Diffusion coefficient of a generalized exclusion process with up to 2 particles a site

Each site of an infinite chain holds 0 to 2 particles. Strings of adjacent sites change at these rates:
10 ⇌ 01: 2 both ways
11 ⇌ 02: 1/2 forward, 1 back
20 ⇌ 11: 1 forward, 1/2 back
21 ⇌ 12: 2 both ways
In equilibrium the sites are independent, and 0, 1, 2 have probabilities 8/13, 4/13, 1/13. Particles are conserved, so there is no gap: if nothing else is conserved, hydrodynamics predicts that a wave of small wave number k relaxes at the rate Dk². Bound the Green–Kubo coefficient D.

Bounds are rounded outwards (lower ones down, upper ones up). Percentages come from the printed bounds, and the one after “at least” is rounded down.

The density is 6/13, and the particle number's variance per site is χ = 68/169. By the Varadhan–Spohn formula, Dχ is the infimum of ΣPc(d + δG)². The sum is over the forward moves, of probability P, rate c and particle displacement d, and δG is the change in any weighted count G of local patterns. G = 0 gives Dχ ≤ (32/169)(2) + (16/169)(1/2) + (8/169) + (4/169)(2) = 88/169, so D ≤ 22/17.

Upper bounds. Let N count a pattern, with * for any site. Scaling one count optimally removes b²/A, where b = ΣPc·d·δG and A = ΣPc·δG². For G = N(12) − N(21), the flux Pc, in units of 1/28561, splits by (d, δG) as (1, −1): 960, (1, 0): 11032, (1, 1): 2304, (1, 2): 576. The distinct gains from a pattern of up to 3 sites that contains no 0, alone or less its mirror image:
G | b | A | D ≤
N(12) | 96/2197 | 176/2197 | 1.235
N(112) | 384/28561 | 0.03279 | 1.281
N(122) | 96/28561 | 0.008231 | 1.291
N(12) − N(21) | 192/2197 | 0.1950 | 1.197
N(112) − N(211) | 768/28561 | 0.06396 | 1.267
N(122) − N(221) | 192/28561 | 0.01253 | 1.286
Together, N(12) − N(21) and N(1*2) − N(2*1) have A = [[5568,−1920], [−1920,6016]]/28561 and b = (192/2197, 0). The weights −A⁻¹b = (−0.504, −0.161) remove b·A⁻¹b, and give D ≤ 1.185.

Lower bounds. Take other reversible rates a, of either sign, on the same moves, such that forward minus backward rates in a window equal h(window less its last site) − h(window less its first). Then ΣPa·δG = 0 for every G, and Cauchy–Schwarz gives Dχ ≥ (ΣPad)²/Σ(Pa²/c).
With each rule padded to 2 sites, take a = 5 for 10→01, 2 for 11→02, 4 for 20→11, −1 for 21→12. Then h = 5[1] + 4[2], where brackets test a pattern. So Dχ ≥ (220/169)²/(658/169), and D ≥ 1.081.
With each rule padded to 4 sites, take a = 20 for 0100→0010, 20 for 0101→0011, 16 for 0102→0012, 20 for 1100→1010, 20 for 1101→1011, 16 for 1102→1012, 16 for 2100→2010, 16 for 2101→2011, 12 for 2102→2012, 6 for 0110→0020, 9 for 0111→0021, 11 for 0112→0022, 4 for 1110→1020, 7 for 1111→1021, 9 for 1112→1022, 1 for 2110→2020, 4 for 2111→2021, 6 for 2112→2022, 12 for 0200→0110, 8 for 0201→0111, 2 for 0202→0112, 18 for 1200→1110, 14 for 1201→1111, 8 for 1202→1112, 22 for 2200→2110, 18 for 2201→2111, 12 for 2202→2112, 2 for 0210→0120, 8 for 0211→0121, 6 for 0212→0122, 8 for 1210→1120, 14 for 1211→1121, 12 for 1212→1122, 6 for 2210→2120, 12 for 2211→2121, 10 for 2212→2122. Then h = 20[*1*] − 4[*12] + 12[*2*] + 6[*21] + 10[*22] + 4[1*2] − 5[111] − 10[112] + 6[12*] − 10[122] + 4[2*1] + 10[2*2] − 4[21*] − 10[211] − 10[212] + 10[22*] − 10[221] − 20[222]. So Dχ ≥ (11016/2197)²/(1526728/28561), and D ≥ 1.168.

Optimizing over all patterns, or all such rates, within a window:
sites | independent choices of a | D ≥ | D ≤ | seconds
2 | 2 | 1.082 | 1.197 | 0.01
3 | 2 | 1.082 | 1.1847 | 0.01
4 | 8 | 1.169 | 1.1828 | 0.1
5 | 16 | 1.1725 | 1.1824 | 0.9
6 | 54 | 1.1800 | – | 0.5

So 1.1800 ≤ D ≤ 1.1824, a width of 0.20% of the upper bound. The uncorrelated estimate G = 0 is too high by at least 9.4%. With the same rates at other densities (a on 5 sites, G on 4):
density | bound from G = 0 | D ≥ | D ≤
38/685 | 1.851 | 1.846 | 1.847
14/85 | 1.629 | 1.600 | 1.603
30/29 | 1.122 | 0.9129 | 0.9313
198/125 | 1.330 | 1.221 | 1.231